Delsarte–Yudin and Cohn–Woo three-point bounds for 44 particles on the sphere S⁶ with the Gaussian core exp(−3r²)

N = 44 classical particles lie on the unit sphere in ℝ⁷, and r is the chord between two. The energy E sums exp(−3r²) over all 946 pairs, and E₀ is its minimum.

Bounds are rounded outwards (lower ones down, upper ones up). The percentages that pairs and triples leave or close come from the printed bounds.

With t = x·y = 1 − r²/2, a pair has f(t) = exp(6t − 6). The zonal polynomials of S⁶ are P₁ = t, P₂ = (7t² − 1)/6, P₃ = (3t³ − t)/2, P₄ = (33t⁴ − 18t² + 1)/16, P₅ = (143t⁵ − 110t³ + 15t)/48, … By the addition theorem, each structure factor S_k = 1 + (1/22) Σ_pairs P_k(t) is a sum of squares. For h = Σ c_k P_k,
E = 968 c₀ − 22 h(1) + Σ_pairs (f − h) + 22 Σ_(k≥1) c_k S_k,
so E₀ ≥ 968 c₀ − 22 h(1) if h ≤ f and c₁, c₂, … ≥ 0.

Where should h touch f? The uniform moments are ⟨t^j⟩ = 0, 1/7, 0, 1/21, 0, … If S₁ to S_m vanished, a particle's 43 partners would have Σ t^j = 44⟨t^j⟩ − 1 = −1, 37/7, −1, 23/21, −1, … up to j = m. Rule m, the Gauss or Radau quadrature for these sums, puts w partners at each root t of a polynomial. As f's derivatives are nonnegative, its Hermite interpolant there is an h ≤ f. Each has c_k ≥ 0, and proves E₀ ≥ 22 Σ w f. The last column is the rule's own 1 + Σ w P_(m+1)(t), which no real configuration can make negative. All entries are calculated from the unrounded t and w.
m | polynomial | t (w) | f(t) | lower bound | S_(m+1)
1 | 43t + 1 | −0.023 (43) | 0.002156 | 2.03 | −6.1
2 | (t + 1)(49t − 5) | −1 (4.89), 0.102 (38.11) | 6.144×10⁻⁶, 0.004572 | 3.83 | −5.8
3 | 42t² + 7t − 5 | −0.438 (17.86), 0.272 (25.14) | 0.0001787, 0.01265 | 7.065 | −0.62
4 | (t + 1)(45t² + 4t − 5) | −1 (0.52), −0.381 (19.14), 0.292 (23.34) | 6.144×10⁻⁶, 0.0002524, 0.01428 | 7.437 | 1.1
At m = 5, 27t³ + 63t² + 5t − 7 has a root outside (−1, 1). Rule 4 has S₆ = 2.9, S₇ = −0.013, S₈ = 0.78, S₉ = 0.72, S₁₀ = 1.8. Imposing S_k ≥ 0 up to k = 18 gives 7.438.

For an explicit h of degree 4, round the nodes to −1, −0.4, −0.4, 0.3, 0.3 (doubled where h is tangent). Calculated unrounded and shown to 6 decimals, f's divided differences are
order 0: 0.000006, 0.000225, 0.000225, 0.014996, 0.014996
order 1: 0.000365, 0.001349, 0.021101, 0.089973
order 2: 0.001641, 0.028217, 0.098389
order 3: 0.020443, 0.100246
order 4: 0.061387
h = 0.000006 + 0.000365(t + 1) + 0.001641(t + 1)(t + 0.4) + 0.020443(t + 1)(t + 0.4)² + 0.061387(t + 1)(t + 0.4)²(t − 0.3)
= 0.001351 + 0.01443t + 0.064221t² + 0.112524t³ + 0.061387t⁴
= 0.013449 + 0.051938 P₁ + 0.083747 P₂ + 0.075016 P₃ + 0.029763 P₄.
Here f − h = (t + 1)(t + 0.4)²(t − 0.3)² f⁽⁵⁾(ξ)/120 ≥ 0, h(1) = 0.253913 and E₀ ≥ 7.43.

Could real particles follow rule 4? Call its shells A, B, C. The polynomials ℓ_a = Σ ℓ_ak P_k that are 1 on shell a and 0 on the others are 0.0397 + 0.1111 P₁ + 1.0714 P₂, 0.3577 − 1.7003 P₁ − 2.058 P₂, 0.6026 + 1.5891 P₁ + 0.9865 P₂. Sums of their products would be uniform averages, so a pair in shell c, at t, would carry 44 Σ ℓ_ak ℓ_bk P_k(t)/n_k − ℓ_a(1)δ_bc − ℓ_b(1)δ_ac triangles with the other sides a and b, where n_k = 1, 7, 27 counts harmonics. The table uses the unrounded t and ℓ, and takes each triangle on one of its sides.
ab on c | Gram determinant | count
AA on A | −4 | −0.582
AB on A | −1.906 | 1.619
AC on A | −0.501 | −1.513
BB on A | −0.58 | −5.64
BC on A | −0.008 | 23.16
CC on A | −0.341 | 1.691
BB on B | 0.455 | 5.529
BC on B | 0.71 | 12.764
CC on B | 0.62 | 9.939
CC on C | 0.794 | 14.148
The count is negative for AA on A, AC on A and BB on A. The count is positive, although a negative determinant forbids the triangle, for AB on A, BC on A and CC on A.

For three distinct particles x, y, z let u = x·y, v = x·z, p = y·z − uv and q = (1 − u²)(1 − v²). The zonal polynomials of the azimuths about x become Q₀ = 1, Q₁ = p, Q₂ = (6p² − q)/5, Q₃ = (8p³ − 3pq)/5, Q₄ = (80p⁴ − 48p²q + 3q²)/35, Q₅ = (24p⁵ − 20p³q + 3pq²)/7, … Averaged over triples, M_k[i, j] = 42⟨u^i v^j Q_k⟩ + ⟨u^(i+j) (1 − u²)^k⟩ is positive semidefinite, by the same addition theorem, and the Gram determinant requires q ≥ p². A semidefinite program adds this up to total degree D, and interval arithmetic verifies its bound.
D | moments | nearest shells t (w) with w > 0.06, uncertified | lower bound | seconds
8 | 40 | −1 (0.5), −0.84 (0.1), −0.38 (19.1), 0.29 (23.3) | 7.479 | 0.4
10 | 66 | −1 (0.2), −0.83 (0.7), −0.38 (17.9), −0.14 (1.4), 0.3 (22.7) | 7.531 | 0.95
12 | 101 | …, −0.89 (0.2), −0.57 (3.8), −0.32 (15.9), 0.13 (1.4), 0.3 (21.5) | 7.566 | 2.5
14 | 146 | …, −0.57 (2.4), −0.35 (15.8), −0.08 (1.6), 0.19 (3), 0.31 (19.5) | 7.591 | 4.3
16 | 203 | −1 (0.3), −0.58 (3), −0.33 (16.9), 0.27 (12.2), 0.33 (10.6) | 7.595 | 12
At D = 16 the partners aren't all resolved into sharp shells. Each t is a group's mean, and the rms spread about the means is 0.05.

The best of 1000 numerical descents has, numerically, 10 kinds of site, with t from −0.998 to 0.453. Its verified energy gives 7.595 ≤ E₀ ≤ 7.782. Pairs alone leave 4.4% of the upper bound. Triples close 11.9% of that at D = 8, 27.0% at D = 10, 37.2% at D = 12, 44.5% at D = 14 and 45.6% at D = 16, leaving 2.4%.

At D = 12 the gain over pairs (uncertified) falls to 37% without M₁, 59% without M₂ and 31% without M₃. It stays above 95% without any one of q ≥ p², M₀, M₄ and M₅. These tests don't cover the other constraints. At D = 16, S₁ to S₈ are 0.00013, 0.0013, 0.00010, 0.055, 1.3, 2.4, 0.42, 0.70 in the relaxed optimum and 4.8×10⁻⁵, 0.016, 0.012, 0.14, 1.2, 2.3, 0.43, 0.81 in the trial. On the trial, the certificate's slack comes from M₃ (28%), penalized triangles (27%), M₂ (22%), M₁ (13%), M₄ (8%) and smaller terms (2%).